A ground-state bootstrap for a spin-½ chain with XXZ, XZ and X terms

Each site n ∈ ℤ has a spin ½, with Pauli matrices Xₙ, Yₙ, Zₙ, and

H = Σₙ [XₙXₙ₊₁Zₙ₊₂ + 0.5 XₙZₙ₊₁ − 0.5 Xₙ].

Without a trial state, bound ⟨Zₙ⟩ and the energy per site, e, in every translation-invariant ground state.

Bounds are rounded outwards (lower ones down, upper ones up). Widths and percentages come from the printed bounds.

A ground state is stationary and no local operator A can lower its energy, so ⟨[H, A]⟩ = 0 and ⟨A†[H, A]⟩ ≥ 0. Here

[H, Xₙ] = 2i(0.5Xₙ₋₁Yₙ + Xₙ₋₂Xₙ₋₁Yₙ),
[H, Yₙ] = 2i(−0.5Zₙ − 0.5Xₙ₋₁Xₙ + 0.5ZₙZₙ₊₁ − Xₙ₋₂Xₙ₋₁Xₙ + Xₙ₋₁ZₙZₙ₊₁ + ZₙXₙ₊₁Zₙ₊₂),
[H, Zₙ] = 2i(0.5Yₙ − 0.5YₙZₙ₊₁ − Xₙ₋₁YₙZₙ₊₁ − YₙXₙ₊₁Zₙ₊₂).

A semidefinite program over locally translation-invariant density matrices on four spins gives only ⟨Zₙ⟩ ≥ −1. Each line adds one equation, or the real part of one inequality, rescaled and with its strings translated to the origin. It was picked for its gain and brevity, from up to 12 violated ones tried at that step. Its value at the previous optimum and the program's new bound follow.
- A = Y₁ − 2Z₁Y₂ − 2iZ₁Z₂: ⟨11X₁ + 12Z₁ − 8X₁X₂ − 4Z₁Z₂ + 4X₁X₃ − 30X₁X₂Z₃ − 2X₁Y₂Y₃ + 2X₁Z₂Z₃ − 4X₁X₂Y₃Y₄ + 4X₁Z₂X₃Z₄⟩ ≥ 12 (was −16.00), and now ⟨Zₙ⟩ ≥ −0.630.
- A = Y₁: ⟨Z₁ + X₁X₂ − Z₁Z₂ + 2X₁X₂X₃ − 2X₁Z₂Z₃ − 2Z₁X₂Z₃⟩ = 0 (was −1.38), and now ⟨Zₙ⟩ ≥ −0.559.
- A = Z₁Y₂X₄: ⟨Y₁Y₂X₄ − Z₁Z₂X₄ + Z₁Y₂X₃Y₄ + Z₁Z₂Z₃X₄⟩ = 0 (was −0.68), and now ⟨Zₙ⟩ ≥ −0.549.
- A = Z₁Y₂X₃: ⟨Y₁Y₂X₃ + 2Y₁Z₂Y₃ − Z₁Z₂X₃ + 2Z₁Z₂Z₄⟩ = 0 (was −0.46), and now ⟨Zₙ⟩ ≥ −0.537.

Starting afresh from ⟨Zₙ⟩ ≤ 1:
- A = X₁Z₂ + iY₁X₂ − 2Z₁X₂: ⟨6X₁ + 5X₁Z₂ + Y₁Y₂ + Z₁Z₂ − 18X₁X₂Z₃ − 9Z₁Z₂Z₃ − 2Z₁Z₂X₃Z₄⟩ ≥ 4 (was −8.00), and now ⟨Zₙ⟩ ≤ 0.768.
- A = Y₁X₂: ⟨Z₁X₂ − 2Z₁Z₃ + X₁X₂X₃ + 2X₁X₂X₃X₄⟩ = 0 (was −1.05), and now ⟨Zₙ⟩ ≤ 0.700.
- A = Y₁Z₂: ⟨Z₁ + 2X₁Z₂ + Y₁Y₂ − Z₁Z₂ − X₁X₂Z₃ − Y₁Y₂Z₃ − 2X₁X₂X₃Z₄ − 2Y₁Y₂X₃Z₄⟩ = 0 (was 0.99), and now ⟨Zₙ⟩ ≤ 0.663.
- A = 2Y₁X₂ + 2iZ₁X₂ + Z₁Y₂: ⟨10X₁ − 4Z₁ + 15X₁Z₂ − 26X₁X₂Z₃⟩ ≥ 8 (was 4.98), and now ⟨Zₙ⟩ ≤ 0.636.

Starting afresh from e ≤ 0.816:
- A = Y₁Y₂ + 2iY₁Z₂ − Z₁Z₂: ⟨8X₁ + 4Z₁ − 4X₁X₂ − 4X₁Z₂ + 3X₁Z₃ − 14X₁X₂Z₃ + 2X₁Z₂X₃ − 2X₁X₃Z₄ + 4X₁X₂X₃Z₄ + 4X₁X₂Z₃X₄⟩ ≥ 4 (was −18.27), and now e ≤ 0.337.
- A = X₂ − 2iY₂ − 2iX₁Y₂: ⟨4X₁ + 8Z₁ + 37X₁Z₂ + 16X₁Z₃ + 66X₁X₂Z₃ + 16X₁X₂X₃Z₄⟩ ≤ −4 (was 59.32), and now e ≤ 0.071.
- A = Y₁Y₂ − iY₁Z₂ + 2iZ₁Y₂: ⟨4X₁ − 2Z₁ − 2X₁X₂ − 13X₁Z₂ + 4X₁Z₃ − 14X₁X₂Z₃ − 2X₁Z₂X₃ + 8X₁X₃Z₄ + 8X₁X₂X₃Z₄ − 4X₁X₂Z₃X₄⟩ ≥ 2 (was −7.94), and now e ≤ 0.039.

The state may be averaged over complex conjugation and over the Pauli strings that commute with H, which settles many equations. With the remaining ones that fit the window (for single strings A within it), and the inequalities of all A on k adjacent spins, the bounds are as follows. Widths are those of e, relative to the estimate |e| ≈ 1.11464 from the trial state below.

spins | k | equations | ⟨Zₙ⟩ | e | width / |e| | time
3 | 1 | 1 | −0.861 to 1 | −1.351 to 0.299 | 148% | 0.07 s
4 | 2 | 8 | −0.508 to 0.501 | −1.150 to −0.282 | 78% | 0.1 s
5 | 3 | 36 | −0.501 to −0.404 | −1.11952 to −1.061 | 5.3% | 2 s
6 | 3 | 153 | −0.488 to −0.427 | −1.1195 to −1.070 | 4.4% | 37 s

A matrix-product state of bond dimension 32 has ⟨Zₙ⟩ = −0.4853 and proves e ≤ −1.11464. On five spins:

conditions | ⟨Zₙ⟩
equations only | −0.602 to 0.594
equations, k = 1 | −0.548 to 0.578
equations, k = 2 | −0.501 to 0.422
equations, k = 3 | −0.501 to −0.404
e ≤ −1.11464 only | −0.536 to −0.401
equations, k = 3, e ≤ −1.11464 | −0.488 to −0.453

The interval from commutators, of width 0.097, is 1.4 times narrower than the one from the trial energy, of width 0.135. On five spins positivity alone gives e ≥ −1.12288, and commutators raise that to −1.11952, closing about 41% of its gap to −1.11464. Without a trial state, the best bounds are −0.488 ≤ ⟨Zₙ⟩ ≤ −0.427 and −1.1195 ≤ e ≤ −1.070. They come from the first table's row for six spins. The programs' certificates are not printed.